Temple's inequality for a Coulomb-plus-quadratic potential in four dimensions

(a) A particle in four dimensions has H = −∇² + V with V = r²/2 − 6/r (ħ²/2m = 1). E₀ is its lowest energy with angular momentum ℓ = 2. Enclose E₀ from the mean and variance of H in simple states, with a proved bound on the next level.
(b) As in (a), with V = 9r² − 6/r.

Bounds are rounded outwards (lower ones down, upper ones up), and energy variances are rounded up. Gaps and percentages come from the rounded numbers as printed.

(a) Writing ψ = r²Yf(r), with Y a spherical harmonic, makes f a radial function in 8 dimensions, with ∇²f = f″ + 7f′/r and weight r⁷.

Let E₁ be the next level in this sector. The isotonic potential V₀ = 49r²/100 − 5/r² has levels eₙ = (7/10)(4n + 6). Since
  r²(V − V₀ + 9/5) = r⁴/100 + 9r²/5 − 6r + 5 = (9/5)(r − 5/3)² + r⁴/100 ≥ 0
min–max gives E₁ ≥ 7 − 9/5 = 26/5.

If E₁ ≥ ρ, then (H − E₀)(H − ρ) ≥ 0, so a state of mean energy η < ρ and variance σ² gives Temple's bounds η − σ²/(ρ − η) ≤ E₀ ≤ η. Take ρ = 26/5.

For f = φ = r² e^(−3r), (H + 9)f = (r²/2 + 27/r − 16/r²)φ. Averaging over the normalized φ², ⟨rⁿ⁺¹⟩/⟨rⁿ⟩ = (n + 12)/6, so ⟨1/r⁴⟩ = 9/55, ⟨1/r³⟩ = 12/55, ⟨1/r²⟩ = 18/55, ⟨1/r⟩ = 6/11, ⟨r⟩ = 2, ⟨r²⟩ = 13/3 and ⟨r⁴⟩ = 455/18. Then
  (f, (H + 9)f) = ⟨r²/2 + 27/r − 16/r²⟩ = 13/6 + 162/11 − 288/55 = 3847/330
  ‖(H + 9)f‖² = ⟨r⁴/4 + 27r − 16 + 729/r² − 864/r³ + 256/r⁴⟩ = 455/72 + 54 − 16 + 13122/55 − 10368/55 + 2304/55 = 539681/3960
so η = −9 + 3847/330 = 877/330 and σ² = 539681/3960 − (3847/330)² < 0.385. Thus E₀ ≥ 877/330 − 0.385/(26/5 − 877/330) > 2.506.

So 2.506 ≤ E₀ ≤ 2.658, a gap of 4.0% of the kinetic energy (3.78). Numerically (uncertified) E₀ ≈ 2.6339. On the same scale the lower bound misses it by 3.4%, and the upper by 0.64%. Weinstein's η − σ, which is first order in σ, gives only E₀ ≥ 2.037 for this state.

(b) The isotonic potential V₀ = 9r² − 11/(4r²) has levels eₙ = 3(4n + 7). Since
  r²(V − V₀ + 10/3) = 10r²/3 − 6r + 11/4 = (10/3)(r − 9/10)² + 1/20 ≥ 0
min–max gives E₁ ≥ 33 − 10/3 = 89/3.

Take ρ = 89/3.

For f = φ = r^(5/2) e^(−6r), (H + 36)f = (9r² + 66/r − 85/(4r²))φ. Averaging over the normalized φ², ⟨rⁿ⁺¹⟩/⟨rⁿ⟩ = (n + 13)/12, so ⟨1/r⁴⟩ = 96/55, ⟨1/r³⟩ = 72/55, ⟨1/r²⟩ = 12/11, ⟨1/r⟩ = 1, ⟨r⟩ = 13/12, ⟨r²⟩ = 91/72 and ⟨r⁴⟩ = 455/216. Then
  (f, (H + 36)f) = ⟨9r² + 66/r − 85/(4r²)⟩ = 91/8 + 66 − 255/11 = 4769/88
  ‖(H + 36)f‖² = ⟨81r⁴ + 1188r − 765/2 + 4356/r² − 2805/r³ + 7225/(16r⁴)⟩ = 1365/8 + 1287 − 765/2 + 4752 − 3672 + 8670/11 = 259011/88
so η = −36 + 4769/88 = 1601/88 and σ² = 259011/88 − (4769/88)² < 6.41. Thus E₀ ≥ 1601/88 − 6.41/(89/3 − 1601/88) > 17.63.

So 17.63 ≤ E₀ ≤ 18.20, a gap of 4.2% of the kinetic energy (13.7). Numerically (uncertified) E₀ ≈ 18.031. On the same scale the lower bound misses it by 2.9%, and the upper by 1.2%. Weinstein's η − σ, which is first order in σ, gives only E₀ ≥ 15.66 for this state.